Checking a proposed bound for the Majorana–Hubbard model on a graph of six sites and eight bonds

The γᵢ are Hermitian, with γᵢγⱼ + γⱼγᵢ = 2δᵢⱼ, and act on 8 states, of both fermion parities. A string is a Hermitian product such as iγ₁γ₂, and squares to 1. A bound on the lowest eigenvalue E₀ is claimed by adding the numbered lines. Is the proof sound, and is the claim true?
  (a) H = −iγ₁γ₂ − iγ₁γ₃ + iγ₂γ₃ − iγ₂γ₄ − iγ₃γ₄ − iγ₄γ₅ − iγ₄γ₆ − iγ₅γ₆ + 3γ₁γ₃γ₄γ₅ + 3γ₁γ₃γ₄γ₆ − γ₂γ₄γ₅γ₆
    (1) −iγ₁γ₃ − iγ₄γ₅ + 3γ₁γ₃γ₄γ₅ ≥ −3, as the strings commute, and their product keeps the three terms from all being negative
    (2) −iγ₂γ₄ − iγ₅γ₆ − γ₂γ₄γ₅γ₆ ≥ −1, as one term is frustrated
    (3) −iγ₁γ₂ + iγ₂γ₃ + 3γ₁γ₃γ₄γ₆ ≥ −√11, as these anticommute
    (4) −iγ₃γ₄ − iγ₄γ₆ ≥ −√2, as these anticommute
    Claim: E₀ ≥ −4 − √2 − √11
  (b) H = iγ₁γ₂ + iγ₁γ₃ − 2iγ₂γ₃ + iγ₂γ₄ + iγ₃γ₄ + iγ₄γ₅ + iγ₄γ₆ + iγ₅γ₆ + 3γ₂γ₃γ₄γ₆ + 3γ₃γ₄γ₅γ₆
    (1) −2iγ₂γ₃ + iγ₄γ₆ + 3γ₂γ₃γ₄γ₆ ≥ −4, as one term is frustrated
    (2) iγ₁γ₂ ≥ −1
    (3) iγ₁γ₃ + γ₃γ₄γ₅γ₆ ≥ −√2, as these anticommute
    (4) iγ₂γ₄ + iγ₃γ₄ + iγ₄γ₅ ≥ −√3, as these anticommute
    (5) iγ₅γ₆ ≥ −1
    Claim: E₀ ≥ −6 − √2 − √3

Proved bounds are rounded outwards (lower ones down, upper ones up). Percentages come from the rounded numbers as printed.

(a) Line by line:
(1) (−iγ₁γ₃)(−iγ₄γ₅) = −γ₁γ₃γ₄γ₅, so when the first two terms are negative the third is negative too. The least value is −5, not −3.
(2) (−iγ₂γ₄)(−iγ₅γ₆) = −γ₂γ₄γ₅γ₆, so when the first two terms are negative the third is positive. The cheapest term to give up leaves −1.
(3) (−iγ₁γ₂ + iγ₂γ₃ + 3γ₁γ₃γ₄γ₆)² = 11, so the minimum is −√11.
(4) (−iγ₃γ₄ − iγ₄γ₆)² = 2, so the minimum is −√2.
The left sides add up to H. With line (1) corrected, the argument proves only E₀ ≥ −5 − 1 − √11 − √2 = −6 − √2 − √11 ≥ −10.7309, against the claimed −4 − √2 − √11 ≈ −8.7308.

For an upper bound, start from the state with iγ₁γ₃ = iγ₂γ₅ = iγ₄γ₆ = 1. With c = cos θ and s = sin θ, U = exp(iθG/2) has U†PU = cP + i·sPG if P anticommutes with G. Apply U in turn for
  G = iγ₅γ₆, c₁ = 21/29, s₁ = −20/29
  G = γ₁γ₂γ₄γ₆, c₂ = 24/25, s₂ = 7/25
  G = iγ₂γ₃, c₃ = 40/41, s₃ = −9/41
Only products of the fixed strings have nonzero means in the starting state, so ⟨iγ₁γ₂⟩ = −c₂s₃ = 216/1025, ⟨iγ₁γ₃⟩ = ⟨γ₂γ₄γ₅γ₆⟩ = c₂c₃ = 192/205, ⟨iγ₂γ₃⟩ = −c₁s₂ = −147/725, ⟨iγ₂γ₄⟩ = s₁s₂s₃ = 252/5945, ⟨iγ₃γ₄⟩ = −s₁s₂c₃ = 224/1189, ⟨iγ₄γ₅⟩ = −s₁c₂ = 96/145, ⟨iγ₄γ₆⟩ = c₁ = 21/29, ⟨iγ₅γ₆⟩ = 0, ⟨γ₁γ₃γ₄γ₅⟩ = s₁c₃ = −800/1189, ⟨γ₁γ₃γ₄γ₆⟩ = −c₁c₂c₃ = −4032/5945. This gives ⟨H⟩ = −216/1025 − 192/205 − 147/725 − 252/5945 − 224/1189 − 96/145 − 21/29 + 3·(−800/1189) + 3·(−4032/5945) − 192/205 ≤ −7.9568. That does not contradict the claim.

On any set of mutually anticommuting strings P, Σ⟨P⟩² ≤ 1, because the operator Σ⟨P⟩P has the mean Σ⟨P⟩² and squares to that same number. These inequalities can be added with weights. The weighted sets
  2 × {iγ₁γ₃, iγ₂γ₃, iγ₃γ₄}
  1 × {iγ₂γ₄, iγ₃γ₄, iγ₄γ₅, iγ₄γ₆}
  6 × {iγ₁γ₂, iγ₂γ₃, iγ₂γ₄, γ₁γ₃γ₄γ₅, γ₁γ₃γ₄γ₆}
  2 × {iγ₄γ₅, iγ₄γ₆, iγ₅γ₆}
  3 × {iγ₅γ₆, γ₁γ₃γ₄γ₅, γ₁γ₃γ₄γ₆}
  2 × {iγ₂γ₃, iγ₃γ₄, γ₂γ₄γ₅γ₆}
add up to 6⟨iγ₁γ₂⟩² + 2⟨iγ₁γ₃⟩² + 10⟨iγ₂γ₃⟩² + 7⟨iγ₂γ₄⟩² + 5⟨iγ₃γ₄⟩² + 3⟨iγ₄γ₅⟩² + 3⟨iγ₄γ₆⟩² + 5⟨iγ₅γ₆⟩² + 9⟨γ₁γ₃γ₄γ₅⟩² + 9⟨γ₁γ₃γ₄γ₆⟩² + 2⟨γ₂γ₄γ₅γ₆⟩² ≤ 16. By Cauchy–Schwarz, with each squared coupling divided by its coefficient in that sum,
  ⟨H⟩² ≤ 16·(1/6 + 1/2 + 1/10 + 1/7 + 1/5 + 1/3 + 1/3 + 1/5 + 9/9 + 9/9 + 1/2) = 1504/21,
so E₀ ≥ −8.4629. The claim is true, though its proof was not sound.

Hence −8.4629 ≤ E₀ ≤ −7.9568, a gap of 6.4% of the trial energy's depth below the spectrum's mean (at 0). Numerically (uncertified) E₀ ≈ −8.0183, so the lower bound has 88% of the slack.

(b) Line by line:
(1) (−iγ₂γ₃)(iγ₄γ₆) = γ₂γ₃γ₄γ₆, so when the first two terms are negative the third is positive. The cheapest term to give up leaves −4.
(2) (iγ₁γ₂)² = 1, so the minimum is −1.
(3) (iγ₁γ₃ + γ₃γ₄γ₅γ₆)² = 2, so the minimum is −√2.
(4) (iγ₂γ₄ + iγ₃γ₄ + iγ₄γ₅)² = 3, so the minimum is −√3.
(5) (iγ₅γ₆)² = 1, so the minimum is −1.
The left sides add up to H − (2γ₃γ₄γ₅γ₆), not to H. With the missing term bounded by its size, the argument proves only E₀ ≥ −4 − 1 − √2 − √3 − 1 − 2 = −8 − √2 − √3 ≥ −11.1463, against the claimed −6 − √2 − √3 ≈ −9.1463.

For an upper bound, start from the state with iγ₁γ₂ = iγ₃γ₄ = iγ₅γ₆ = −1. Apply U in turn for
  G = iγ₂γ₅, c₁ = 15/17, s₁ = −8/17
  G = iγ₁γ₃, c₂ = 24/25, s₂ = 7/25
Then ⟨iγ₁γ₂⟩ = ⟨γ₃γ₄γ₅γ₆⟩ = −c₁c₂ = −72/85, ⟨iγ₁γ₃⟩ = ⟨iγ₂γ₄⟩ = ⟨iγ₄γ₅⟩ = ⟨iγ₄γ₆⟩ = 0, ⟨iγ₂γ₃⟩ = c₁s₂ = 21/85, ⟨iγ₃γ₄⟩ = −c₂ = −24/25, ⟨iγ₅γ₆⟩ = −c₁ = −15/17, ⟨γ₂γ₃γ₄γ₆⟩ = s₁c₂ = −192/425. This gives ⟨H⟩ = −72/85 − 2·(21/85) − 24/25 − 15/17 + 3·(−192/425) + 3·(−72/85) = −7.08. That does not contradict the claim.

The weighted sets
  2 × {iγ₁γ₂, iγ₂γ₃, iγ₂γ₄}
  2 × {iγ₂γ₄, iγ₃γ₄, iγ₄γ₅, iγ₄γ₆}
  2 × {iγ₄γ₅, iγ₅γ₆, γ₂γ₃γ₄γ₆}
  1 × {iγ₁γ₃, iγ₂γ₃, γ₃γ₄γ₅γ₆}
  4 × {iγ₁γ₃, γ₂γ₃γ₄γ₆, γ₃γ₄γ₅γ₆}
  1 × {iγ₂γ₃, iγ₂γ₄, γ₃γ₄γ₅γ₆}
add up to 2⟨iγ₁γ₂⟩² + 5⟨iγ₁γ₃⟩² + 4⟨iγ₂γ₃⟩² + 5⟨iγ₂γ₄⟩² + 2⟨iγ₃γ₄⟩² + 4⟨iγ₄γ₅⟩² + 2⟨iγ₄γ₆⟩² + 2⟨iγ₅γ₆⟩² + 6⟨γ₂γ₃γ₄γ₆⟩² + 6⟨γ₃γ₄γ₅γ₆⟩² ≤ 12. By Cauchy–Schwarz,
  ⟨H⟩² ≤ 12·(1/2 + 1/5 + 4/4 + 1/5 + 1/2 + 1/4 + 1/2 + 1/2 + 9/6 + 9/6) = 399/5,
so E₀ ≥ −8.9331. The claim is true, though its proof was not sound.

Hence −8.9331 ≤ E₀ ≤ −7.08, a gap of 26% of the trial energy's depth below the spectrum's mean (at 0). Numerically E₀ ≈ −7.1427, so the lower bound has 97% of the slack.